Three lower bounds compared for a Coulomb-plus-quadratic potential in two dimensions

(a) A particle in two dimensions has H = −∇² + V with V = r²/20 − 1/r (ħ²/2m = 1). E₀ is its lowest energy. Bound E₀ by a solvable potential, by a factorization and by Temple's inequality.
(b) As in (a), with V = r²/10 − 1/r.
(c) As in (a), with V = r²/5 − 1/r.

Bounds are rounded outwards (lower ones down, upper ones up). Gaps, percentages and ratios of misses come from the rounded numbers as printed.

(a) The ground state has no node, so work among radial states. Here ∇²ψ = ψ″ + ψ′/r, with weight r.

The Coulomb potential V₀ = −31/(30r) has levels eₙ = −961/(900(2n + 1)²). Since
  r(V − V₀ − 1/14) = r³/20 − r/14 + 1/30 = (r − 2/3)²(r/20 + 47/840) + (3/280)(r − 8/9)² ≥ 0
min–max gives E₀ ≥ −961/900 + 1/14 = −6277/6300.

For real W(r), integrating ‖ψ′ + Wψ‖² by parts gives H = A†A + U, with A = d/dr + W and U = V + div W − W², where div W = W′ + W/r (it is enough to treat ψ that vanish near r = 0). As A†A ≥ 0, E₀ ≥ inf U, and a number lies under U if the difference can be written with no negative term. With W = br + a, U = (1/20 − b²)r² − 2abr + 2b − a² + (a − 1)/r, and inf U is largest near a = 1.00 and b = 0.0459. For W = r/20 + 1,
  div W = 1/10 + 1/r and W² = r²/400 + r/10 + 1
  U = 19r²/400 − r/10 − 9/10
  U + 181/190 = 19r²/400 − r/10 + 1/19 = (19/400)(r − 20/19)² ≥ 0
so E₀ ≥ −181/190 > −0.9527.

Let E₁ be the next level in this sector. The Coulomb potential V₀ = −2/r has levels eₙ = −4/(2n + 1)². Since
  r(V − V₀ − 11/16) = r³/20 − 11r/16 + 1 = (1/20)r(r − 5/2)² + (1/4)(r − 2)² ≥ 0
min–max gives E₁ ≥ −4/9 + 11/16 = 35/144 > 1/5. If E₁ ≥ ρ, then (H − E₀)(H − ρ) ≥ 0, so a state of mean energy η < ρ and variance σ² gives Temple's bounds η − σ²/(ρ − η) ≤ E₀ ≤ η.

For ψ = φ = e^(−r), (H + 1)ψ = (r²/20)φ. Averaging over the normalized φ², ⟨rⁿ⁺¹⟩/⟨rⁿ⟩ = (n + 2)/2, so ⟨r²⟩ = 3/2 and ⟨r⁴⟩ = 15/2. Then
  (ψ, (H + 1)ψ) = ⟨r²/20⟩ = 3/40
  ‖(H + 1)ψ‖² = ⟨r⁴/400⟩ = 3/160
so η = −1 + 3/40 = −37/40 and σ² = 3/160 − (3/40)² = 21/1600. Thus E₀ ≥ −37/40 − (21/1600)/(1/5 + 37/40) = −281/300 > −0.9367.

So −0.9367 ≤ E₀ ≤ −0.9250, a gap of 1.0% of the kinetic energy (1.12). Numerically (uncertified) E₀ ≈ −0.93312. On the same scale the lower bounds −0.9964, −0.9527 and −0.9367 miss it by 5.7%, 1.7% and 0.32%, and the upper by 0.73%. Here Temple's inequality comes 0.01958/0.00358 ≈ 5.5 times closer than the factorization.

(b) The Coulomb potential V₀ = −21/(20r) has levels eₙ = −441/(400(2n + 1)²). Since
  r(V − V₀ − 15/128) = r³/10 − 15r/128 + 1/20 = (r − 5/8)²(r/10 + 1/8) + 3/2560 ≥ 0
min–max gives E₀ ≥ −441/400 + 15/128 = −3153/3200.

With W = br + a, U = (1/10 − b²)r² − 2abr + 2b − a² + (a − 1)/r, and inf U is largest near a = 1.00 and b = 0.0858. For W = r/12 + 1,
  div W = 1/6 + 1/r and W² = r²/144 + r/6 + 1
  U = 67r²/720 − r/6 − 5/6
  U + 365/402 = 67r²/720 − r/6 + 5/67 = (67/720)(r − 60/67)² ≥ 0
so E₀ ≥ −365/402 > −0.908.

The Coulomb potential V₀ = −2/r has levels eₙ = −4/(2n + 1)². Since
  r(V − V₀ − 5/6) = r³/10 − 5r/6 + 1 = (r − 5/3)²(r/10 + 1/3) + 2/27 ≥ 0
min–max gives E₁ ≥ −4/9 + 5/6 = 7/18 > 1/3.

For ψ = φ = e^(−r), (H + 1)ψ = (r²/10)φ. Averaging over the normalized φ², ⟨rⁿ⁺¹⟩/⟨rⁿ⟩ = (n + 2)/2, so ⟨r²⟩ = 3/2 and ⟨r⁴⟩ = 15/2. Then
  (ψ, (H + 1)ψ) = ⟨r²/10⟩ = 3/20
  ‖(H + 1)ψ‖² = ⟨r⁴/100⟩ = 3/40
so η = −1 + 3/20 = −17/20 and σ² = 3/40 − (3/20)² = 21/400. Thus E₀ ≥ −17/20 − (21/400)/(1/3 + 17/20) = −127/142 > −0.895.

So −0.895 ≤ E₀ ≤ −0.850, a gap of 3.8% of the kinetic energy (1.20). Numerically (uncertified) E₀ ≈ −0.8756. On the same scale the lower bounds −0.986, −0.908 and −0.895 miss it by 9.2%, 2.7% and 1.6%, and the upper by 2.1%. Here Temple's inequality comes 0.0324/0.0194 ≈ 1.7 times closer than the factorization.

(c) The Coulomb potential V₀ = −11/(10r) has levels eₙ = −121/(100(2n + 1)²). Since
  r(V − V₀ − 15/64) = r³/5 − 15r/64 + 1/10 = (r − 5/8)²(r/5 + 1/4) + 3/1280 ≥ 0
min–max gives E₀ ≥ −121/100 + 15/64 = −1561/1600.

With W = br + a, U = (1/5 − b²)r² − 2abr + 2b − a² + (a − 1)/r, and inf U is largest near a = 1.00 and b = 0.155. For W = r/6 + 1,
  div W = 1/3 + 1/r and W² = r²/36 + r/3 + 1
  U = 31r²/180 − r/3 − 2/3
  U + 77/93 = 31r²/180 − r/3 + 5/31 = (31/180)(r − 30/31)² ≥ 0
so E₀ ≥ −77/93 > −0.828.

The Coulomb potential V₀ = −3/r has levels eₙ = −9/(2n + 1)². Since
  r(V − V₀ − 5/3) = r³/5 − 5r/3 + 2 = (r − 5/3)²(r/5 + 2/3) + 4/27 ≥ 0
min–max gives E₁ ≥ −1 + 5/3 = 2/3.

For ψ = φ = e^(−r), (H + 1)ψ = (r²/5)φ. Averaging over the normalized φ², ⟨rⁿ⁺¹⟩/⟨rⁿ⟩ = (n + 2)/2, so ⟨r²⟩ = 3/2 and ⟨r⁴⟩ = 15/2. Then
  (ψ, (H + 1)ψ) = ⟨r²/5⟩ = 3/10
  ‖(H + 1)ψ‖² = ⟨r⁴/25⟩ = 3/10
so η = −1 + 3/10 = −7/10 and σ² = 3/10 − (3/10)² = 21/100. Thus E₀ ≥ −7/10 − (21/100)/(2/3 + 7/10) = −35/41 > −0.854.

So −0.828 ≤ E₀ ≤ −0.700, a gap of 9.6% of the kinetic energy (1.34). Numerically (uncertified) E₀ ≈ −0.7752. On the same scale the lower bounds −0.976, −0.828 and −0.854 miss it by 15%, 3.9% and 5.9%, and the upper by 5.6%. Here the factorization comes 0.0788/0.0528 ≈ 1.5 times closer than Temple's inequality.